Heisenberg network of seven spins with a staggered mode

With Pauli matrices X, Y, Z, and no cut-off on the quanta, whose energy is the unit,
H = h + a†a + gV(a + a†), g = 0.2,
h = 0.25(X₁X₂ + Y₁Y₂ + Z₁Z₂ + X₂X₃ + Y₂Y₃ + Z₂Z₃ + X₂X₄ + Y₂Y₄ + Z₂Z₄ + X₂X₅ + Y₂Y₅ + Z₂Z₅ + X₃X₄ + Y₃Y₄ + Z₃Z₄ + X₅X₆ + Y₅Y₆ + Z₅Z₆ + X₅X₇ + Y₅Y₇ + Z₅Z₇ + X₆X₇ + Y₆Y₇ + Z₆Z₇),
V = Z₁ − Z₂ + Z₃ + Z₄ + Z₅ − Z₆ − Z₇.
Enclose the lowest energy E.

Bounds, which may include a small safety margin, are rounded outwards (lower ones down, upper ones up). Gaps come from the printed numbers.

h has the lowest level −2.500. With |A|² = A†A, dropping |a + gV|² leaves h − 0.04V² ≥ −3.429, where
V² = 7 − 2(Z₁Z₂ − Z₁Z₃ − Z₁Z₄ − Z₁Z₅ + Z₁Z₆ + Z₁Z₇ + Z₂Z₃ + Z₂Z₄ + Z₂Z₅ − Z₂Z₆ − Z₂Z₇ − Z₃Z₄ − Z₃Z₅ + Z₃Z₆ + Z₃Z₇ − Z₄Z₅ + Z₄Z₆ + Z₄Z₇ + Z₅Z₆ + Z₅Z₇ − Z₆Z₇).
The bound ignores the commutators
C = [h, V] = i(X₁Y₂ − Y₁X₂ − X₂Y₃ + Y₂X₃ − X₂Y₄ + Y₂X₄ − X₂Y₅ + Y₂X₅ + X₅Y₆ − Y₅X₆ + X₅Y₇ − Y₅X₇),
D = [V, C] = −4(X₁X₂ + Y₁Y₂ + X₂X₃ + Y₂Y₃ + X₂X₄ + Y₂Y₄ + X₂X₅ + Y₂Y₅ + X₅X₆ + Y₅Y₆ + X₅X₇ + Y₅Y₇),
C†C = 12 − 2(Z₁Z₂ − X₁X₃ − Y₁Y₃ − X₁X₄ − Y₁Y₄ − X₁X₅ − Y₁Y₅ + Z₂Z₃ + Z₂Z₄ + Z₂Z₅ − X₂X₆ − Y₂Y₆ − X₂X₇ − Y₂Y₇ − X₃X₄ − Y₃Y₄ − X₃X₅ − Y₃Y₅ − X₄X₅ − Y₄Y₅ + Z₅Z₆ + Z₅Z₇ − X₆X₇ − Y₆Y₇) + 2(X₁Y₂X₅Y₆ − X₁Y₂Y₅X₆ − Y₁X₂X₅Y₆ + Y₁X₂Y₅X₆ + X₁Y₂X₅Y₇ − X₁Y₂Y₅X₇ − Y₁X₂X₅Y₇ + Y₁X₂Y₅X₇ − X₂Y₃X₅Y₆ + X₂Y₃Y₅X₆ + Y₂X₃X₅Y₆ − Y₂X₃Y₅X₆ − X₂Y₃X₅Y₇ + X₂Y₃Y₅X₇ + Y₂X₃X₅Y₇ − Y₂X₃Y₅X₇ − X₂Y₄X₅Y₆ + X₂Y₄Y₅X₆ + Y₂X₄X₅Y₆ − Y₂X₄Y₅X₆ − X₂Y₄X₅Y₇ + X₂Y₄Y₅X₇ + Y₂X₄X₅Y₇ − Y₂X₄Y₅X₇).

Eigenstates have ⟨[H, Va]⟩ = ⟨(C − V)a − gV²⟩ = 0. Adding cg times this and its adjoint turns the square into |a + g(1 − c)V − gcC|², and leaves h − g²[(1 + c²)V² − c(1 − c)D + c²C†C]. Its lowest level, a lower bound on E for any c, is at least −3.415 at c = 0.03, −3.409 at 0.05, −3.406 at 0.1, −3.419 at 0.15 and −3.450 at 0.2 (near the best of eleven values tried, 60 ms in all). For c = 0.1 the operator is
h − 0.0404V² + 0.0036D − 0.0004C†C.

The adiabatic bound works with the coordinate q = (a + a†)/2 instead. The zero-point energy of an oscillator of frequency κ gives a†a ≥ (1 − κ²)q² − (1 − κ)/2, and what is left can be minimized at each q. The lowest level of h + 0.4qV is concave in q, so it lies above its chords, and its slope is at most 2.8 in size. At q = 0, ±0.2, …, ±1.6 it is at least −2.501, −2.648, −2.847, −3.247, −3.747, −4.259, −4.779, −5.306, −5.837. With κ = 0.15 the worst piece is −1.617 − 2.635q + 0.9775q² − 0.425, at q ≈ 1.348, so E ≥ −3.818. A finer and wider grid gives −3.817 at κ = 0.15, and a coherent state at q = 1.3 gives E ≤ −3.351.

Ritz gives −2.680 with 1 quantum, −2.987 with 2, −3.291 with 4 and −3.36594 with 8. From below, E ≥ x if every 128×128 pivot Fₙ = h + n − x − (n + 1)g²VFₙ₊₁⁻¹V is positive, where a completed square shows Fₙ ≥ n/2 for large n. With that and Ritz at 21 quanta, E is in [−3.3665499, −3.3665498] (0.3 s). Relative to the shift from h's level (≈ 0.867) the gaps are 7.2% (square), 4.6% (commutator) and 52% (adiabatic).

uncertified means | h | V² | D | C†C
lowest level at c = 0 | −1.70 | 43.33 | 14.17 | 22.73
at c = 0.1 | −1.67 | 43.93 | 13.45 | 22.89
Ritz state, with ⟨a†a⟩ ≈ 1.7 | −1.63 | 44.53 | 12.46 | 23.62

As g varies, with the lower bounds on the left:
g | square | commutator (c) | adiabatic (κ) | E | coherent state
0.05 | −2.516 | −2.514 (0.2) | −2.592 (0.9) | [−2.511, −2.510] | −2.507
0.1 | −2.565 | −2.554 (0.2) | −2.716 (0.7) | [−2.544, −2.543] | −2.530
0.15 | −2.696 | −2.675 (0.1) | −3.058 (0.25) | [−2.643, −2.642] | −2.623
0.2 | −3.429 | −3.406 (0.1) | −3.817 (0.15) | [−3.367, −3.366] | −3.351
0.3 | −5.701 | −5.679 (0.05) | −6.124 (0.05) | [−5.645, −5.644] | −5.635
0.4 | −9.029 | −9.013 (0.03) | −9.478 (0.05) | [−8.987, −8.986] | −8.982